When do the charges 2 and −3 bind the state (0,0,0)?

An electron in ℝ³ has H = −½Δ − 2/r_A + 3/r_B in atomic units, with A and B fixed R apart. In ξ = (r_A+r_B)/R and η = (r_B−r_A)/R, that state has axial angular momentum m = 0, no node in ξ and no node in η. We enclose the critical distance R* beyond which its energy E is negative.

Bounds are rounded outwards (lower ones down, upper ones up). Gaps and percentages come from the printed bounds, and the last table's shares are rounded down.

Far apart it is A's n = 1 parabolic state with n₁ = 0 and n₂ = 0, and E ≈ −2 + 3/R, whose first two terms cancel at R = 1.5. By scaling, a level once bound stays so as R grows. At zero energy, 2r_Ar_B·H splits into X = −∂(ξ²−1)∂ + Rξ and Y = −∂(1−η²)∂ − 5Rη. The state is bound exactly when X's lowest eigenvalue α and Y's lowest β have α + β < 0.
Put κ² = 2R and x = κ(ξ−1). Expand in Laguerre functions, f = e^(−x/2) Σ cₖLₖ(x). X is the diagonal κ(2k+1) + κ²/2 + ¼, plus D†D with D = x d/dx + ½. D†D is a sum of squares, Σ ¼[k·cₖ₋₁ − (k+1)cₖ₊₁]². On series Σ (2l+1)uₗPₗ(η) of Legendre polynomials, Y has the form Σ [(2l+1)(l²+l−5R)uₗ² + 5R(l+1)(uₗ−uₗ₊₁)²]. Dropping squares lowers every eigenvalue, setting coefficients to zero raises it, and the negative pivots of Gaussian elimination count a form's negative eigenvalues. Forms are shown rounded, but their pivots come from the exact ones.

Take κ = 1.55, so R = 1.20125, and drop the squares that reach k ≥ 3 or l ≥ 4. X − 3.1 leaves a tail ≥ 9.20 and
−0.09875c₀² + 3.001c₁² + 6.101c₂² + 0.25c₁² + 0.25(c₀ − 2c₂)²,
with the pivots 0.151 (c₀), 3.25 (c₁), 5.45 (c₂), so α ≥ 3.1. Y + 3.1 leaves a tail ≥ 17.0 and this matrix:
l | diagonal | to l+1 | pivot
0 | 3.1 | −6.006 | 3.10
1 | 15.3 | −12.01 | 3.66
2 | 45.5 | −18.02 | 6.10
3 | 81.68 | – | 28.5
With no negative pivot, β ≥ −3.1, so R* ≥ 1.20125.

Take κ = 1.65, so R = 1.36125, and zero the coefficients with k ≥ 3 or l ≥ 4. X − 3.6 leaves the form
−0.3388c₀² + 2.961c₁² + 6.261c₂² + 0.25c₁² + 0.25(c₀ − 2c₂)² + 0.25(2c₁)² + 0.25(3c₂)²,
with the pivots −0.0888 (c₀), 4.21 (c₁), 12.3 (c₂), so α < 3.6. Y + 3.6 leaves this matrix:
l | diagonal | to l+1 | pivot
0 | 3.6 | −6.806 | 3.60
1 | 16.8 | −13.61 | 3.93
2 | 48 | −20.42 | 0.873
3 | 109.2 | – | −368
With one negative pivot, β < −3.6, so R* < 1.36125.

With R tuned, longer cuts close in on R*:
Laguerre terms | Legendre terms | R* ≥ | R* < | gap/R* | time
2 | 2 | 0.67 | 1.73 | 83% | 3 ms
2 | 3 | 1.06 | 1.32 | 20% | 3 ms
3 | 4 | 1.273 | 1.285 | 0.93% | 5 ms
4 | 5 | 1.2797 | 1.2841 | 0.34% | 5 ms
6 | 5 | 1.28312 | 1.28349 | 0.029% | 6 ms
9 | 6 | 1.2834287 | 1.2834320 | 0.00026% | 9 ms
13 | 7 | 1.28343133 | 1.28343139 | 4.7×10⁻⁶% | 10 ms
The estimate 1.5 was 17% too large.

Past 1.28, separation at E < 0 encloses the energy:
R | E | share of −2, at least | large-R series
1.4 | [−0.108, −0.107] | 5.3% | 0.143
1.7 | [−0.362, −0.361] | 18% | −0.235
2.1 | [−0.631, −0.630] | 31% | −0.571
2.6 | [−0.873, −0.872] | 43% | −0.846
3.9 | [−1.24, −1.23] | 61% | −1.23
6.4 | [−1.54, −1.53] | 76% | −1.53